Barta and Temple with polynomials for a linear-plus-quadratic potential in a box

(a) A particle in the interval 0 < x < 1, with ψ = 0 on the boundary, has H = −d²/dx² + V with V = 8x + 4x² (ħ²/2m = 1). E₀ is its lowest energy. Enclose E₀.
(b) As in (a), with V = 8x + 12x².

Bounds are rounded outwards (lower ones down, upper ones up), the second level without V is rounded down, and energy variances are rounded up. Gaps and percentages come from the rounded numbers as printed.

(a) Writing ψ = xf(x) makes f a radial function in 3 dimensions, with ∇²f = f″ + 2f′/x and weight x².

If f > 0 inside, Barta's inequality gives E₀ ≥ inf U, where U = Hf/f.

For f = (1 − x)(1 − x/2) = 1 − 3x/2 + x²/2, Hf = 3/x − 3 + 8x − 8x² − 2x³ + 2x⁴, and
  x(2 − x)(U − 103/8) = 6 − 103x/4 + 231x²/8 − 4x⁴ = (x − 1/2)²[(1 − x)(8 + 4x) + 29/2] + (27/8)(x − 1/3)² ≥ 0
so E₀ ≥ 103/8 = 12.875.

Without V the second level of this sector is 4π² > 39. As
  V = 8x + 4x² ≥ 0
H's second level is E₁ ≥ 39 = ρ. If E₁ ≥ ρ, then (H − E₀)(H − ρ) ≥ 0, so a state of mean energy η < ρ and variance σ² gives Temple's bounds η − σ²/(ρ − η) ≤ E₀ ≤ η.

For f = 1 − 2x/3 − x² + 2x³/3, (H − 15)f = 4/(3x) − 9 + 10x + 41x²/3 − 62x³/3 + 4x⁴/3 + 8x⁵/3. Averaging over the normalized measure, ⟨xⁿ⟩ = 3/(n + 3). Then
  ‖f‖² = ⟨1 − 4x/3 − 14x²/9 + 8x³/3 + x⁴/9 − 4x⁵/3 + 4x⁶/9⟩ = 1 − 1 − 14/15 + 4/3 + 1/21 − 1/2 + 4/27 = 181/1890
  (f, (H − 15)f) = ⟨4/(3x) − 89/9 + 44x/3 + 152x²/9 − 412x³/9 + 73x⁴/9 + 284x⁵/9 − 152x⁶/9 − 16x⁷/9 + 16x⁸/9⟩ = 2 − 89/9 + 11 + 152/15 − 206/9 + 73/21 + 71/6 − 152/27 − 8/15 + 16/33 = −271/20790
  ‖(H − 15)f‖² = ⟨16/(9x²) − 24/x + 323/3 − 1292x/9 − 1810x²/9 + 5840x³/9 − 2191x⁴/9 − 5276x⁵/9 + 4652x⁶/9 + 160x⁷/9 − 976x⁸/9 + 64x⁹/9 + 64x¹⁰/9⟩ = 16/3 − 36 + 323/3 − 323/3 − 362/3 + 2920/9 − 313/3 − 1319/6 + 4652/27 + 16/3 − 976/33 + 16/9 + 64/39 = 3221/7722
so η = 15 + (−271/20790)/(181/1890) = 29594/1991 and σ² = (3221/7722)/(181/1890) − (271/1991)² < 4.34. Thus E₀ ≥ 29594/1991 − 4.34/(39 − 29594/1991) > 14.684.

So 14.684 ≤ E₀ ≤ 14.864, a gap of 1.8% of the kinetic energy (10.0). Numerically (uncertified) E₀ ≈ 14.8439. On the same scale the lower bounds 12.875 and 14.684 miss it by 20% and 1.6%, and the upper by 0.20%.

(b) For f = (1 − x)(1 − x/2) = 1 − 3x/2 + x²/2, Hf = 3/x − 3 + 8x − 14x³ + 6x⁴, and
  x(2 − x)(U − 723/50) = 6 − 723x/25 + 1523x²/50 + 16x³ − 12x⁴ = (x − 2/5)²[12x(1 − x) + (75/2 − 28x/5)] + 7x/125 ≥ 0
so E₀ ≥ 723/50 = 14.46.

As
  V = 8x + 12x² ≥ 0
H's second level is E₁ ≥ 39 = ρ.

For f = 1 − x/2 − 3x²/2 + x³, (H − 17)f = 1/x − 8 + 9x/2 + 67x²/2 − 35x³ − 10x⁴ + 12x⁵. Averaging over the normalized measure, ⟨xⁿ⟩ = 3/(n + 3). Then
  ‖f‖² = ⟨1 − x − 11x²/4 + 7x³/2 + 5x⁴/4 − 3x⁵ + x⁶⟩ = 1 − 3/4 − 33/20 + 7/4 + 15/28 − 9/8 + 1/3 = 79/840
  (f, (H − 17)f) = ⟨1/x − 17/2 + 7x + 177x²/4 − 133x³/2 − 153x⁴/4 + 103x⁵ − 26x⁶ − 28x⁷ + 12x⁸⟩ = 3/2 − 17/2 + 21/4 + 531/20 − 133/4 − 459/28 + 309/8 − 26/3 − 42/5 + 36/11 = −109/9240
  ‖(H − 17)f‖² = ⟨1/x² − 16/x + 73 − 5x − 2343x²/4 + 1683x³/2 + 3965x⁴/4 − 2627x⁵ + 663x⁶ + 1504x⁷ − 740x⁸ − 240x⁹ + 144x¹⁰⟩ = 3 − 24 + 73 − 15/4 − 7029/20 + 1683/4 + 11895/28 − 7881/8 + 221 + 2256/5 − 2220/11 − 60 + 432/13 = 6879/8008
so η = 17 + (−109/9240)/(79/840) = 14664/869 and σ² = (6879/8008)/(79/840) − (109/869)² < 9.12. Thus E₀ ≥ 14664/869 − 9.12/(39 − 14664/869) > 16.462.

So 16.462 ≤ E₀ ≤ 16.875, a gap of 4.0% of the kinetic energy (10.3). Numerically (uncertified) E₀ ≈ 16.8357. On the same scale the lower bounds 14.460 and 16.462 miss it by 23% and 3.6%, and the upper by 0.38%.